A one-dimensional cluster ABCD with contact forces

The real line holds one particle A of mass 2, one particle B of mass 2, one particle C of mass 3 and a fixed centre D. H = Σpᵢ²/2mᵢ + Σgᵢⱼδ(xᵢ − xⱼ) over six pairs (ħ = 1), where g(AB) = 1, g(AC) = −3, g(AD) = −2, g(BC) = −1, g(BD) = −2 and g(CD) = 0. Is ABCD stable, and where is the bottom E of its spectrum?

Decimal bounds, including those on the margin of stability, are rounded outwards (lower ones down, upper ones up). Percentages come from the printed bounds.

A pair of reduced mass μ has the cusp exp(−κ|x|), with κ = −μg: κ(AB) = −1 × 1 = −1, κ(AC) = 3 × 6/5 = 18/5, κ(AD) = 2 × 2 = 4, κ(BC) = 1 × 6/5 = 6/5, κ(BD) = 2 × 2 = 4 and κ(CD) = 0 × 3 = 0. So AC is bound at −½ × 18/5 × 3 = −27/5, AD is bound at −½ × 4 × 2 = −4, BC is bound at −½ × 6/5 × 1 = −3/5 and BD is bound at −½ × 4 × 2 = −4.

Share each particle's kinetic energy equally among its attractive pairs (two for A, two for B, two for C), which then have reduced masses μ(AC) = 12/5, μ(AD) = 4, μ(BC) = 12/5 and μ(BD) = 4. Dropping the AB repulsion leaves E ≥ −Σμg²/2 = −28.

Barta: E is at least the least Hψ/ψ of any positive ψ. The product ψ of the six cusps cancels every δ, and decays in each gap at the rate a = Σκ of the pairs spanning it. With vᵢ = −∂ᵢ ln ψ/mᵢ, the twelve orderings up to reflection have
ordering | a | v | Hψ/ψ = −Σ½mv² | probability, rounded to sum to 1
ABCD | 33/5, 64/5, 8 | −33/10, −31/10, 8/5, 0 | −1217/50 | 0.0247
ABDC | 33/5, 64/5, 24/5 | −33/10, −31/10, 0, 8/5 | −1217/50 | 0.0411
ACBD | 33/5, 21/5, 8 | −33/10, 4/5, −19/10, 0 | −773/50 | 0.0752
ACDB | 33/5, 21/5, 21/5 | −33/10, 4/5, 0, 21/10 | −813/50 | 0.1432
ADBC | 33/5, 33/5, 24/5 | −33/10, 0, 9/10, 8/5 | −777/50 | 0.0798
ADCB | 33/5, 33/5, 21/5 | −33/10, 0, 4/5, 21/10 | −813/50 | 0.0912
BACD | 21/5, 64/5, 8 | −21/10, −43/10, 8/5, 0 | −1337/50 | 0.0388
BADC | 21/5, 64/5, 24/5 | −21/10, −43/10, 0, 8/5 | −1337/50 | 0.0646
BCAD | 21/5, 33/5, 8 | −21/10, −4/5, −7/10, 0 | −293/50 | 0.0752
BDAC | 21/5, 21/5, 24/5 | −21/10, 0, −3/10, 8/5 | −417/50 | 0.1970
CABD | 24/5, 21/5, 8 | −8/5, 3/10, −19/10, 0 | −377/50 | 0.1034
CBAD | 24/5, 33/5, 8 | −8/5, −9/10, −7/10, 0 | −257/50 | 0.0658
The least value, in BACD and BADC, proves E ≥ −1337/50 = −26.7400. The probabilities go as 1/Πa, and averaging with their unrounded values gives E ≤ −13.7821.

The v need not be a gradient. Squaring ∂ᵢ + mᵢvᵢ proves E ≥ −max Σ½mv² whenever the separation speeds of two neighbours, before and after their exchange, add up to at least −2g: −2 for AB, 6 for AC, 4 for AD, 2 for BC, 4 for BD and 0 for CD. The centre D keeps v = 0. The optimum rounds to this, with v reversed and negated in mirror images.
ordering | v | Σ½mv²
ABCD | −2.52, −2.6, 1.23, 0 | 15.37975
ABDC | −2.54, −2.59, 0, 1.23 | 15.42905
ACBD | −3.36, −0.19, −2.02, 0 | 15.42415
ACDB | −3.28, 0.67, 0, 1.98 | 15.35215
ADBC | −2.74, 0, 1.41, 1.98 | 15.3763
ADCB | −3.21, 0, 0.67, 2.1 | 15.38745
BACD | −1.45, −3.37, 1.14, 0 | 15.4088
BADC | −1.43, −3.38, 0, 1.14 | 15.4187
BCAD | −2.63, −2.28, −0.79, 0 | 15.3386
BDAC | −2.08, 0, 0.62, 2.67 | 15.40415
CABD | −2.79, 0.04, −1.92, 0 | 15.36415
CBAD | −2.87, −1.22, −1.26, 0 | 15.43135
In ACDB, for instance, AC has 3.95 + 2.05 = 6 with CADB, CD has −0.67 + 0.67 = 0 with ADCB and DB has 1.98 + 2.02 = 4 with ACBD. Hence E ≥ −15.43135.

For an upper bound, let the rate in a gap depend freely on the two groups that it separates: a = 6.3 for A–BCD, 4.2 for B–ACD, 5.9 for C–ABD, 9.7 for D–ABC, 11.6 for AB–CD, 6 for AC–BD and 8.1 for AD–BC.
ordering | probability, rounded to sum to 1 | v | Σ½mv² | contacts Σga
ABCD | 0.0343 | −3.15, −2.65, 19/30, 0 | 17.55 | 6.3 − 11.6 = −5.3
ABDC | 0.0563 | −3.15, −2.65, 0, 59/30 | 22.75 | 6.3 − 23.2 = −16.9
ACBD | 0.0663 | −3.15, 0.1, −1.85, 0 | 13.36 | −18.9 − 6 − 19.4 = −44.3
ACDB | 0.1530 | −3.15, 0.1, 0, 2.1 | 14.35 | −18.9 − 8.4 = −27.3
ADBC | 0.0807 | −3.15, 0, 1.1, 59/30 | 16.93 | −12.6 − 16.2 − 5.9 = −34.7
ADCB | 0.1133 | −3.15, 0, 1.3, 2.1 | 16.87 | −12.6 − 4.2 = −16.8
BACD | 0.0514 | −2.1, −3.7, 19/30, 0 | 18.70 | 4.2 − 34.8 = −30.6
BADC | 0.0845 | −2.1, −3.7, 0, 59/30 | 23.90 | 4.2 − 23.2 = −19
BCAD | 0.0736 | −2.1, −1.3, −0.8, 0 | 7.585 | −4.2 − 24.3 − 19.4 = −47.9
BDAC | 0.1634 | −2.1, 0, 0.05, 59/30 | 10.21 | −8.4 − 12 − 17.7 = −38.1
CABD | 0.0708 | −59/30, −0.05, −1.85, 0 | 9.227 | −17.7 + 6 − 19.4 = −31.1
CBAD | 0.0524 | −59/30, −1.1, −0.8, 0 | 7.652 | −5.9 + 8.1 − 19.4 = −17.2
The unrounded entries give E ≤ −14.4780, and sums of 3, 8 and 24 such functions give −14.5856, −14.7240 and −14.7893 (1.1 s).

Against E ≤ −14.7893, relative gaps are 89% for shared kinetic energy, 81% for Barta and 4.1% for the unrounded v, whose bound is −15.3910 (30 ms). Dropping the AB repulsion lowers that to −17.642. Uncertified, the optimum's multipliers (and the trial state) give probability 0.133 (0.157) to BDAC, 0.162 (0.149) to ACDB and 0.119 (0.116) to ADCB, the trial state's three likeliest orderings, while ⟨δ⟩ is 1.89 (1.97) for AB, 4.24 (4.05) for AC, 4.91 (4.55) for AD, 2.41 (2.40) for BC, 3.86 (3.93) for BD and 2.88 (3.38) for CD.

The same bound on the fragments gives thresholds of at least −11.4820 for B + ACD, −47/5 for AC + BD, at least −6.3776 for C + ABD, at least −5.4978 for D + ABC, at least −5.1666 for A + BCD, −23/5 for AD + BC and 0 for AB + CD. So ABCD is stable, by at least 3.3073, or about 22% of |E|.